What does it cost to align the spins of In¹⁶⁺?

In¹⁶⁺ (arsenic-like indium) has 33 electrons and a fixed nucleus, with H = Σᵢ(−½∇ᵢ² − 49/rᵢ) + W (continuum, nonrelativistic, atomic units), where W sums 1/rᵢⱼ over 528 pairs. Bound the lowest energy E(S) at total spin S = 1/2, 5/2, 11/2, 15/2, 21/2, 23/2, 25/2, 31/2 and 33/2, and compare it with the ground state's, E₀.

Bounds, including those on the percentage cost of full polarization, are rounded outwards (lower ones down, upper ones up). Gaps and percentages come from the printed numbers.

The Hartree–Fock determinant [Ar] 3d¹⁰ 4s² 4p³ ⁴S° gives E₀ ≤ −5643. A multiplet of spin S or more has a component with 33/2 + S electrons up and 33/2 − S down, which fill levels separately. Without W, shell n holds n² of each at −1200.5/n²:

S | up, by shell | down, by shell | Σ 1/(2n²) | E(S) ≥
1/2 | 1 + 4 + 9 + 3 | 1 + 4 + 9 + 2 | 101/32 | −7579
5/2 | 1 + 4 + 9 + 5 | 1 + 4 + 9 | 101/32 | −7579
11/2 | 1 + 4 + 9 + 8 | 1 + 4 + 6 | 37/12 | −7404
15/2 | 1 + 4 + 9 + 10 | 1 + 4 + 4 | 437/144 | −7287
21/2 | 1 + 4 + 9 + 13 | 1 + 4 + 1 | 853/288 | −7112
23/2 | 1 + 4 + 9 + 14 | 1 + 4 | 47/16 | −7053
25/2 | 1 + 4 + 9 + 15 | 1 + 3 | 91/32 | −6828
31/2 | 1 + 4 + 9 + 16 + 2 | 1 | 127/50 | −6099
33/2 | 1 + 4 + 9 + 16 + 3 | 0 | 103/50 | −4947

This already excludes S = 33/2 for the ground state. Smearing the 33 electrons to Gaussians of width s lowers their repulsion, and their difference from a screening charge (charges q shaped like exp(−r²/a²)) has a positive Coulomb energy. Dropping that square gives Onsager's inequality W ≥ Σᵢu(rᵢ) − D, with u(r) = maxₛ[Σq erf(r/√(a² + s²))/r − 1/(√(2π)s)] and D = ΣΣqq′/√(π(a² + a′²)). That leaves independent electrons, whose lowest levels we add up. In −½∇² − 49/r + u with no condition on the spin, (q, a) = (1.7, 0.03), (5.9, 0.089), (16.6, 0.25), (8.7, 0.61) gives D ≤ 1715.60 and, per electron, the lower bounds 1s² −1016.72, 2s² −165.35, 2p⁶ −156.67, 3s² −44.47, 3p⁶ −40.74, 3d¹⁰ −33.63, 4s² −17.85, 4p³ −16.43, so E₀ ≥ −4058.83 − 1715.60 ≥ −5775.

Refitting the screening for each S, and taking a determinant of that spin, brackets each excitation energy:

S | determinant | E(S) ≤ | E(S) ≥ | E(S) − E₀
1/2 | [Ar] 3d¹⁰ 4s² 4p³ | −5643 | −5775 | 0 to 132
5/2 | [Ar] 3d¹⁰ 4s 4p³ 4d | −5640 | −5771 | 0 to 135
11/2 | [Ar] 3d⁷ 4s 4p³ 4d⁴ | −5584 | −5709 | 0 to 191
15/2 | [Ar] 3d⁵ 4s 4p³ 4d⁵ 4f | −5540 | −5660 | 0 to 235
21/2 | [Ne] 3s² 3p³ 3d⁵ 4s 4p³ 4d⁵ 4f⁴ | −5447 | −5559 | 84 to 328
23/2 | [Ne] 3s 3p³ 3d⁵ 4s 4p³ 4d⁵ 4f⁵ | −5412 | −5521 | 122 to 363
25/2 | 1s² 2s² 2p⁵ 3s 3p³ 3d⁵ 4s 4p³ 4d⁵ 4f⁶ | −5260 | −5363 | 280 to 515
31/2 | 1s² 2s 2p³ 3s 3p³ 3d⁵ 4s 4p³ 4d⁵ 4f⁷ 5s 5p | −4767 | −4847 | 796 to 1008
33/2 | 1s 2s 2p³ 3s 3p³ 3d⁵ 4s 4p³ 4d⁵ 4f⁷ 5s 5p² | −3726 | −3788 | 1855 to 2049

Here are the certificates for four of these rows. For S = 15/2, (q, a) = (1.7, 0.03), (6.4, 0.09), (12.6, 0.25), (12.2, 0.64) and D ≤ 1559.27 (the unrounded sum of self-energies near 38.4, 182, 253, 92.8 and cross terms near 129, 96.0, 36.5, 342, 136, 252). For S = 21/2, (q, a) = (1.8, 0.031), (6.2, 0.092), (9.6, 0.23), (15.3, 0.61) and D ≤ 1484.80 (the unrounded sum of self-energies near 41.7, 167, 160, 153 and cross terms near 130, 84.0, 50.9, 271, 174, 254). For S = 25/2, (q, a) = (1.8, 0.031), (5.3, 0.091), (8.8, 0.22), (17.1, 0.6) and D ≤ 1405.20 (the unrounded sum of self-energies near 41.7, 123, 140, 194 and cross terms near 112, 80.4, 57.8, 221, 169, 266). For S = 33/2, (q, a) = (2.1, 0.052), (6.8, 0.16), (15, 0.42), (9.1, 0.85) and D ≤ 1106.07 (the unrounded sum of self-energies near 33.8, 115, 214, 38.9 and cross terms near 95.8, 84.0, 25.3, 256, 80.7, 162). Lower bounds on the filled levels:

subshell | S = 15/2 | S = 21/2 | S = 25/2 | S = 33/2
1s | 1↑ 1↓ −1024.02 | 1↑ 1↓ −1028.88 | 1↑ 1↓ −1036.65 | 1↑ −1079.00
2s | 1↑ 1↓ −172.57 | 1↑ 1↓ −176.37 | 1↑ 1↓ −181.10 | 1↑ −200.66
2p | 3↑ 3↓ −163.98 | 3↑ 3↓ −167.98 | 3↑ 2↓ −173.30 | 3↑ −196.04
3s | 1↑ 1↓ −48.79 | 1↑ 1↓ −50.86 | 1↑ −52.60 | 1↑ −59.65
3p | 3↑ 3↓ −45.22 | 3↑ −47.40 | 3↑ −49.30 | 3↑ −57.10
3d | 5↑ −38.70 | 5↑ −41.15 | 5↑ −43.35 | 5↑ −52.05
4s | 1↑ −19.22 | 1↑ −19.80 | 1↑ −20.20 | 1↑ −22.67
4p | 3↑ −17.79 | 3↑ −18.37 | 3↑ −18.80 | 3↑ −21.41
4d | 5↑ −15.27 | 5↑ −15.87 | 5↑ −16.32 | 5↑ −18.96
4f | 1↑ −12.31 | 4↑ −12.91 | 6↑ −13.27 | 7↑ −15.52
5s | empty | empty | empty | 1↑ −11.21
5p | empty | empty | empty | 2↑ −10.63

So E(15/2) ≥ −4100.71 − 1559.27 ≥ −5660, E(21/2) ≥ −4073.95 − 1484.80 ≥ −5559, E(25/2) ≥ −3957.07 − 1405.20 ≥ −5363 and E(33/2) ≥ −2681.79 − 1106.07 ≥ −3788. As −5559 > −5643, every ground state of In¹⁶⁺ has S ≤ 19/2. S = 15/2 is not excluded: its determinant is 103 above the best one, but its gap is 120. Between neighbouring rows the bounds prove E(23/2) < E(25/2), E(25/2) < E(31/2) and E(31/2) < E(33/2).

Each gap, split by evaluating the steps in the determinant, against its exchange energy X (uncertified):

S | gap | smearing loss | dropped square | the rest | X | gap/X
1/2 | 132 | 58 | 72 | 2 | 141 | 0.94
5/2 | 131 | 57 | 72 | 2 | 141 | 0.93
11/2 | 125 | 54 | 68 | 3 | 137 | 0.91
15/2 | 120 | 52 | 66 | 2 | 136 | 0.88
21/2 | 112 | 48 | 62 | 2 | 135 | 0.83
23/2 | 109 | 46 | 61 | 2 | 135 | 0.81
25/2 | 103 | 43 | 57 | 3 | 131 | 0.79
31/2 | 80 | 33 | 45 | 2 | 123 | 0.65
33/2 | 62 | 23 | 38 | 1 | 112 | 0.55

From S = 1/2 to 33/2 the antiparallel pairs, which no Fermi hole keeps apart, go from 272 to 0, and the smearing loss from 41% to 21% of X. Full polarization costs between 32.8% and 35.5% of the total binding energy.